Contact forces on a line: energy bounds for AAABC with masses 2 : 2 : 1

Particles on a continuous line, at zero total momentum, have H = Σpᵢ²/2mᵢ − Σgᵢⱼ δ(xᵢ − xⱼ), with ħ = 1, masses m_A = 2, m_B = 2 and m_C = 1, and couplings g_AA = 2, g_AB = 4, g_AC = 1 and g_BC = 2. Like particles are bosons. Bound the bottom E of the spectrum of AAABC, and test its stability.

Bounds given as decimals are rounded outwards (lower ones down, upper ones up), and decimal values of ε down. Percentages come from the printed numbers.

Pairs. If the kinetic energy is shared out as Σaᵢⱼpᵢⱼ², with pᵢⱼ conjugate to xᵢ − xⱼ, each attractive pair contributes at least −g²/4a. With μ the reduced mass, the naive a = 1/(8μ) drops the pairs' overall motion, and Hall and Post's a = (mᵢ + mⱼ)/(2μΣm) does not. Their optimized version also mixes spectators' momenta into each pᵢⱼ (particles are numbered alphabetically). Percentages are gaps to the best upper bound, relative to its size.
The attractive pairs AA, AB, AC and BC get a = (1/8, 1/8, 3/16, 3/16) and E ≥ 3 × (−8) + 3 × (−32) + 3 × (−4/3) − 16/3 = −388/3 (138%), or a = (2/9, 2/9, 1/4, 1/4) and E ≥ 3 × (−9/2) + 3 × (−18) + 3 × (−1) − 4 = −149/2 (37%). With p₁₂ = (p₁ − p₂)/2, p₁₄ = (p₁ − p₄)/2 − (1/9)(p₂ + p₃) − (1/12)p₅, p₁₅ = (p₁ − p₅)/2 + (41/126)(p₂ + p₃) + (1/3)p₄ and p₄₅ = (p₄ − p₅)/2 + (3/8)(p₁ + p₂ + p₃), the shares can be a = (0.17280, 0.31099, 0.13952, 0.29734), rounded down, and E ≥ −64.69 (19%).

Orderings. Cut space into the orderings of the particles, and split each contact's g into shares y and y′ for the two orderings that meet there. In one ordering, give the particles numbers u that step up by y from left to right. Completing the squares |∂ᵢΨ + 2mᵢuᵢΨ|², with Σmu shifted to 0, absorbs those shares and leaves the energy ε = −2[Σmu² − (Σmu)²/Σm], so E ≥ min ε. One choice is y = g/2. Another is Barta's, 2mᵢuᵢ = −∂ᵢ ln ψ for ψ = exp(−Σκᵢⱼ|xᵢ − xⱼ|) with κ = μg, and then ε is ψ's local energy. Mirror images are counted together.
Here κ = 2 (AA), 4 (AB), 2/3 (AC) and 4/3 (BC).
ordering | ε for y = g/2 | 2mu from ψ | its ε
AAABC | −484/9 | −26/3, −14/3, −2/3, 32/3, 10/3 | −175/3
AAACB | −253/9 | −26/3, −14/3, −2/3, 2/3, 40/3 | −69
AABAC | −700/9 | −26/3, −14/3, 8/3, 22/3, 10/3 | −45
AABCA | −55 | −26/3, −14/3, 8/3, 2, 26/3 | −421/9
AACAB | −316/9 | −26/3, −14/3, −2/3, 2/3, 40/3 | −69
AACBA | −418/9 | −26/3, −14/3, −2/3, 16/3, 26/3 | −151/3
ABAAC | −652/9 | −26/3, −16/3, 10/3, 22/3, 10/3 | −143/3
ABACA | −580/9 | −26/3, −16/3, 10/3, 2, 26/3 | −445/9
ACAAB | −340/9 | −26/3, −2, −10/3, 2/3, 40/3 | −613/9
BAAAC | −44 | −40/3, −2/3, 10/3, 22/3, 10/3 | −199/3
Halving is limited by AABAC, where u = (0, 1, 3, 5, 11/2) and E ≥ −2[401/4 − (47/2)²/9] = −700/9 (43%). Barta's choice is limited by AAACB, and gives E ≥ −69 (27%).

Best shares. Maximizing min ε, with y + y′ ≥ g at each contact, is a convex problem, whose solution is rounded here. The last column compares its multipliers with the orderings' probabilities in the best one-term trial state, each rounded so that they add up to 1.
ordering | y | ε | probability
AAABC | 1, 1, 2.56, −0.5 | −54.40 | 0.153 / 0.145
AAACB | 1, 1, 0.42, 2.5 | −54.45 | 0.051 / 0.044
AABAC | 1, 1.95, 1.44, −0.15 | −54.60 | 0.172 / 0.185
AABCA | 1, 2, 0.48, 1.15 | −54.39 | 0.071 / 0.073
AACAB | 1, 0.73, 0.58, 2.61 | −54.63 | 0.049 / 0.043
AACBA | 1, 0.76, 1.52, 1.39 | −54.58 | 0.058 / 0.057
ABAAC | 1.34, 2.05, 1, −0.07 | −54.47 | 0.170 / 0.185
ABACA | 1.37, 2, 0.24, 1.07 | −54.61 | 0.071 / 0.073
ACAAB | 1.03, 0.27, 1, 2.63 | −54.54 | 0.060 / 0.055
BAAAC | 2.66, 1, 1, −0.03 | −54.51 | 0.145 / 0.140
So E ≥ −54.63, and with six decimals in y, E ≥ −54.51 (0.48%, 0.1 s).

Upper bounds. The state exp(−Σ c × gap between neighbours) is continuous if each rate c depends only on the two groups that the gap separates, and an ordering then has weight Π1/c, as does its mirror image.
Barta's ψ has c = 26/3 (A|AABC), 40/3 (B|AAAC), 10/3 (C|AAAB), 40/3 (AA|ABC), 14 (AB|AAC), 32/3 (AC|AAB) and 14 (BC|AAA), and the weighted mean of its ε gives E ≤ −53.89. Rates (9.1, 12, 3.6, 14, 14, 11, 14) give −54.10, and a sum of six such terms gives −54.25 (6.1 s).

Result. The same method bounds the fragments, whose energies are the break-up thresholds. For the whole cluster, −54.51 ≤ E ≤ −54.25. The thresholds obey E(AAAB) ≥ −46.88, E(AABC) ≥ −27.99, E(AAB) + E(AC) ≥ −23.32 and E(ABC) + E(AA) ≥ −12.92, and the rest are no lower than the last, so AAABC is stable by at least 7.3.